A two-dimensional donor in a disc with a magnetic field: local-energy bounds

In effective atomic units, H = ½(−i∇ + A)² − 2/r acts in the 2D continuum region r < 8, with ψ = 0 at r = 8. The vector potential A_φ = 0.05r describes a uniform field B = 0.1. States go as e^(imφ). Bound E, the second level with m = −3, from both sides. Levels are counted within that sector.

Bounds, including intermediate ones, are rounded outwards (lower ones down, upper ones up). Gaps and shortfalls come from the printed numbers.

Here ½(m/r + A_φ)² = 4.5/r² − 0.15 + 0.00125r². The terms −0.15 + 0.00125r² are at least −0.15. Removing the wall at r = 8 lowers every level, to the Coulomb level n = 3 + 3/2 = 9/2, so E ≥ −2²/(2·4.5²) − 0.15 ≥ −0.2488. A share 0.47 of the kinetic energy holds −2/r above its level n = 7/2, −(8/49)/0.47. The other 0.53 sees the empty cavity, whose second level exceeds 0.7443, so E ≥ 0.53·0.7443 − (8/49)/0.47 − 0.15 ≥ −0.1029. The tangent 2/r ≤ (95/32)/r² + 32/95 turns the empty cavity's Bessel order 3 into 7/4. That function's second positive zero exceeds 8.073, so E ≥ 8.073²/128 − 32/95 − 0.15 ≥ 0.02232.

Put r = 8x and write the radial function as r³ f(x). On 0 < x < 1,
  Hf = [−25x f″ − 175f′ − (800 + 480x − 256x³)f]/(3200x).
The boundary condition is f(1) = 0. Any such f with one simple node and a bounded local energy e = Hf/f is the second eigenfunction of H − e, with eigenvalue 0, so E lies between the extremes of e. The node is put at x = 4/7. For e to stay finite, f needs f′(0) = −(32/7)f(0) (the cusp), f″(1) = −7f′(1) and f″(4/7) = −(49/4)f′(4/7).

The simplest choice is f = 42896 − 196096x + 324503x² − 230348x³ + 56497x⁴ + 2548x⁵ = (1 − x)(4 − 7x)(10724 − 19533x + 8643x² + 364x³). Then e = (405345 + 490235x − 423624x² − 1293792x³ + 553152x⁴ + 23296x⁵)/(8579200 − 15626400x + 6914400x² + 291200x³), which is least at x = 1 and greatest near x = 0.69, so −1.55 ≤ E ≤ 0.21.

Degree 6 allows:
  f = (1 − x)(4 − 7x)(700 − 1275x + 357x² + 488x³ − 252x⁴) = 2800 − 12800x + 20353x² − 10900x³ − 3877x⁴ + 6188x⁵ − 1764x⁶,
  f′ = −12800 + 40706x − 32700x² − 15508x³ + 30940x⁴ − 10584x⁵,
  f″ = 40706 − 65400x − 46524x² + 123760x³ − 52920x⁴,
  3200x·Hf = 754800x − 2780900x² + 3544360x³ − 3451700x⁴ + 5296128x⁵ − 4349440x⁶ − 145792x⁷ + 1584128x⁸ − 451584x⁹,
  e = (47175 − 44075x + 17760x² − 89760x³ + 53088x⁴ + 31232x⁵ − 16128x⁶)/(560000 − 1020000x + 285600x² + 390400x³ − 201600x⁴).
Expand both polynomials in x^j(1 − x)^(6 − j):
j | numerator | denominator | ratio
0 | 47175 | 560000 | 0.084
1 | 238975 | 2340000 | 0.102
2 | 505010 | 3585600 | 0.141
3 | 484030 | 2532800 | 0.191
4 | 157243 | 883200 | 0.178
5 | 1843 | 170400 | 0.011
6 | −708 | 14400 | −0.049
The denominators are positive, so f has no other zero and e is a weighted mean of the ratios. Rows 6 and 3, rounded outwards, prove −0.050 ≤ E ≤ 0.192.

Degree 7 does better:
  f = (1 − x)(4 − 7x)(672 − 1224x + 100x² + 1185x³ − 939x⁴ + 224x⁵) = 2688 − 12288x + 18568x² − 4928x³ − 16091x⁴ + 19520x⁵ − 9037x⁶ + 1568x⁷,
  f′ = −12288 + 37136x − 14784x² − 64364x³ + 97600x⁴ − 54222x⁵ + 10976x⁶,
  f″ = 37136 − 29568x − 193092x² + 390400x³ − 271110x⁴ + 65856x⁵,
  3200x·Hf = 1112960x − 5629760x² + 11808888x³ − 14747488x⁴ + 13127688x⁵ − 6968768x⁶ − 1035936x⁷ + 4244480x⁸ − 2313472x⁹ + 401408x¹⁰,
  e = (34780 − 80285x + 87379x² − 80068x³ + 37140x⁴ + 24480x⁵ − 30048x⁶ + 7168x⁷)/(268800 − 489600x + 40000x² + 474000x³ − 375600x⁴ + 89600x⁵).
Expand both polynomials in x^j(1 − x)^(7 − j):
j | numerator | denominator | ratio
0 | 34780 | 268800 | 0.1294
1 | 163175 | 1392000 | 0.1172
2 | 336049 | 2747200 | 0.1223
3 | 369852 | 2738000 | 0.1351
4 | 202258 | 1536400 | 0.1316
5 | 55387 | 507600 | 0.1091
6 | 8705 | 92400 | 0.0942
7 | 546 | 7200 | 0.0758
Rows 7 and 3 prove 0.0758 ≤ E ≤ 0.1351.

The next level in the sector is Δ ≈ 0.516 higher. Polynomials that share a numerical solution's node, near x = 0.5743, are fitted to flatten e about its energy. Checked exactly, they give:
degree | lower | upper | gap/Δ | seconds
7 | 0.1154 | 0.1224 | 0.014 | 0.02
9 | 0.11806 | 0.11828 | 4.3e-4 | 0.02
11 | 0.118164 | 0.118175 | 2.1e-5 | 0.03
13 | 0.11816957 | 0.11816988 | 6.0e-7 | 0.04

At E ≈ 0.1182 the eigenfunction's series begins 1 − 4.57x + 7.00x² − 2.48x³ − 3.76x⁴ + 2.89x⁵, and f/2688 begins 1 − 4.57x + 6.91x² − 1.83x³ − 5.99x⁴ + 7.26x⁵. The printed f of degree 7 has ⟨r⟩ ≈ 4.587, against 4.590 for the eigenfunction (both uncertified). Its bounds are 0.11 Δ apart, while its mean energy is only 8.2e-5 Δ above E (from unrounded values). With the node held at 4/7, the fit of degree 13 gives only 0.110 ≤ E ≤ 0.126, a gap of 0.031 Δ. The comparison bounds fall short of the best upper bound by 0.71 Δ (free atom), 0.43 Δ (shared kinetic energy) and 0.19 Δ (inverse-square tangent).

Local-energy bounds on the lowest level at five values of m:
m | lower | upper
1 | −0.83540 | −0.83539
0 | −7.99989 | −7.99988
−1 | −0.93540 | −0.93539
−2 | −0.39723 | −0.39722
−3 | −0.22427 | −0.22426
So E lies above the lowest levels of m = 1, 0, −1, −2 and −3.